Building the Kantorovich potential of three electrons on 6 sites of a square lattice

A finite lattice model has three electrons, at most one per site. The sites are A (0,0), B (1,0), C (2,0), D (0,1), E (1,1), F (1,2):

  A B C
  D E
    F

The softened Coulomb pair energy 500/√(r² + 4) is rounded to w = 224, 204, 177, 167 at squared distances r² = 1, 2, 4, 5. The mean occupations are ρ = A 0.45, B 0.95, C 0.5, D 0.35, E 0.45, F 0.3. A plan is a mixture of configurations (lists of occupied sites) with these means, and V is the least mean repulsion of any plan. No quantum state with these occupations has less.

The pair energies are
    B   C   D   E   F
A 224 177 224 204 167
B     224 204 224 177
C         167 204 167
D             224 204
E                 224

Given any potential u on the sites, call a configuration's repulsion minus its sum of u its net energy. If c is the lowest of the 20 net energies, averaging gives V ≥ c + Σ u_i ρ_i. Start from the Hartree potential Σ_{j≠i} w_ij ρ_j, rounded: u = A 522, B 438, C 493, D 540, E 552, F 499. The lowest is ACF, with c = 511 − 522 − 493 − 499 = −1003, so V ≥ −1003 + 1484.6 = 481.6.

If every lowest configuration has at most k electrons in a set S, but ρ(S) > k, raising u on S by δ gains δ(ρ(S) − k), until a fuller configuration ties. Each step scans many sets for an S with a large gain. It lists the configurations that are lowest, then one that ties with them soonest and its present net energy. A site written twice counts double, and is raised by 2δ.
1. S = B has ρ = 0.95 but gets none from ACF. BDF has 1 there, at 585 − 438 − 540 − 499 = −892, so δ = 111. Now u = (522, 549, 493, 540, 552, 499), c = −1003, V ≥ 587.05.
2. S = BCE has ρ = 1.9 but gets 1 from ACF, BDF. CDE has 2 there, at 595 − 493 − 540 − 552 = −990, so δ = 13. Now u = (522, 562, 506, 540, 565, 499), c = −1016, V ≥ 598.75.
3. S = BCEF has ρ = 2.2 but gets 2 from ACF, BDF, CDE. BEF has 3 there, at 625 − 562 − 565 − 499 = −1001, so δ = 15. Now u = (522, 577, 521, 540, 580, 514), c = −1046, V ≥ 601.75.
4. S = ABCE has ρ = 2.35 but gets at most 2 from ACF, BDF, BEF, CDE. ACE has 3 there, at 585 − 522 − 521 − 580 = −1038, so δ = 8. Now u = (530, 585, 529, 540, 588, 514), c = −1062, V ≥ 604.55.
5. S = BC has ρ = 1.45 but gets 1 from ACE, ACF, BEF, CDE. BCF has 2 there, at 568 − 585 − 529 − 514 = −1060, so δ = 2. Now u = (530, 587, 531, 540, 588, 514), c = −1064, V ≥ 605.45.
6. S = ABD has ρ = 1.75 but gets 1 from ACE, ACF, BCF, BEF, CDE. ABF has 2 there, at 568 − 530 − 587 − 514 = −1063, so δ = 1. Now u = (531, 588, 531, 541, 588, 514), c = −1065, V ≥ 606.2.
7. S = ABBCE has ρ = 3.3 but gets at most 3 from ABF, ACE, ACF, BCD, BCF, BDE, BEF, CDE. ABE has 4 there, at 652 − 531 − 588 − 588 = −1055, so δ = 10. Now u = (541, 608, 541, 541, 598, 514), c = −1095, V ≥ 609.2.

The lowest configurations can now be mixed into ρ, and such a plan attains the bound:
probability | configuration | repulsion | sum of u
0.3 | ABF | 224 + 167 + 177 = 568 | 1663
0.25 | BCD | 224 + 204 + 167 = 595 | 1690
0.2 | BCE | 224 + 224 + 204 = 652 | 1747
0.1 | ABE | 224 + 204 + 224 = 652 | 1747
0.1 | BDE | 204 + 224 + 224 = 652 | 1747
0.05 | ACE | 177 + 204 + 204 = 585 | 1680
Hence V = 0.3·568 + 0.25·595 + 0.2·652 + 0.1·652 + 0.1·652 + 0.05·585 = 609.2, which is 133.07 below the mean field, Σ_{i<j} w_ij ρ_i ρ_j = 742.27. Relative to that 133.07, the gap was 96% initially, 7.9% after step 2, 3.5% after step 4 and 2.3% after step 6.